A particle in a convex heptagon

The vertices are A(0, 0), B(7, 0), C(9, 1), D(8, 4), E(7, 5), F(5, 5) and G(0, 3). Bound the lowest eigenvalue λ of the continuum −∇² with hard walls.

Bounds are rounded outwards (lower ones down, upper ones up), and mean energies are rounded up. Gaps and errors come from the printed bounds.

Each side has a linear function d that vanishes on it, and a point's distance from it is d/|∇d|.

side | function | length | value at (5, 5/2) | length/distance
AB | d₁ = y | 7 | 5/2 | 14/5
BC | d₂ = 2y + 7 − x | √5 | 7 | 5/7
CD | d₃ = 28 − 3x − y | √10 | 21/2 | 20/21
DE | d₄ = 12 − x − y | √2 | 9/2 | 4/9
EF | d₅ = 5 − y | 2 | 5/2 | 4/5
FG | d₆ = 2x + 15 − 5y | √29 | 25/2 | 58/25
GA | d₇ = x | 3 | 5 | 3/5

The area is S = 36, the perimeter P = 24.198, and the last column adds up to Q = 8.6311. As d₁ + d₅ = 5, the inradius is R ≤ 5/(1 + 1) ≤ 2.500. With j = 2.4048255… the first zero of J₀, the classical inequalities for convex regions give:

name | inequality | bound
Hersch | λ ≥ (π/2R)² | 0.3947
Makai | λ ≥ (πP/4S)² | 0.2786
Faber–Krahn | λ ≥ πj²/S | 0.5046
Pólya–Szegő | λ ≤ j²Q/2S | 0.6933
Pólya | λ ≤ (πP/2S)² | 1.115

Next, |∇ψ|² = (1/4)(∂xψ − ∂yψ)² + (2/3)(∂xψ)² + (1/12)(∂xψ + 3∂yψ)². The longest chords in these directions are (29/7)×(1, −1) (between B and (20/7, 29/7)), 9×(1, 0) (between C and (0, 1)) and (5/3)×(1, 3) (between F and (10/3, 0)). On a chord t×v, the squared derivative along v costs at least π²/t², so λ ≥ π²(49/3364 + 2/243 + 3/100) ≥ 0.5210.

Barta's bound is the infimum of −∇²φ/φ for a positive φ. With φ = d₁ d₃ d₅^0.3 d₆^0.7 d₇^0.7 that ratio is

0.21/d₅² + 6.09/d₆² + 0.21/d₇² + 2/(d₁d₃) + 0.6/(d₁d₅) + 7/(d₁d₆) − 0.6/(d₃d₅) + 1.4/(d₃d₆) + 4.2/(d₃d₇) − 2.1/(d₅d₆) − 1.96/(d₆d₇).

Exact Bernstein coefficients on 15 triangles show it to be at least 0.439. At (5.3, 2.8), where d = (2.8, 7.3, 9.3, 3.9, 2.2, 11.6, 5.3), it is 0.4405. This bound is below Faber–Krahn's.

Crouzeix–Raviart elements prove λ₂ ≥ 1.11, so Temple's bound is mean − variance/(1.11 − mean). The trial states are d₁d₂d₃d₄d₅d₆d₇ times a polynomial. The mean energy and variance below belong to the polynomial that is best for Temple, and Rayleigh's upper bound has its own.

degree | terms | mean | variance | Temple | Rayleigh | gap/Rayleigh | time
0 | 1 | 0.8116 | 0.256 | no bound | 0.8116 | – | 10 ms
1 | 3 | 0.73615 | 0.187167 | 0.2355 | 0.7001 | 66% | 10 ms
2 | 6 | 0.7832 | 0.12757 | 0.3928 | 0.6655 | 41% | 20 ms
4 | 15 | 0.8085 | 0.09365 | 0.4978 | 0.6408 | 22% | 30 ms
6 | 28 | 0.8163 | 0.08095 | 0.5406 | 0.6328 | 15% | 40 ms
8 | 45 | 0.8203 | 0.07395 | 0.5650 | 0.6300 | 10% | 90 ms

Lehmann–Goerisch with 791 quintic finite-element functions gives 0.6278922 ≤ λ ≤ 0.6278931. Measured from the latter, Temple's error at degree 8 is about 30 times Rayleigh's. At F, with 158.2°, ψ grows as r^1.14, but these polynomials as r².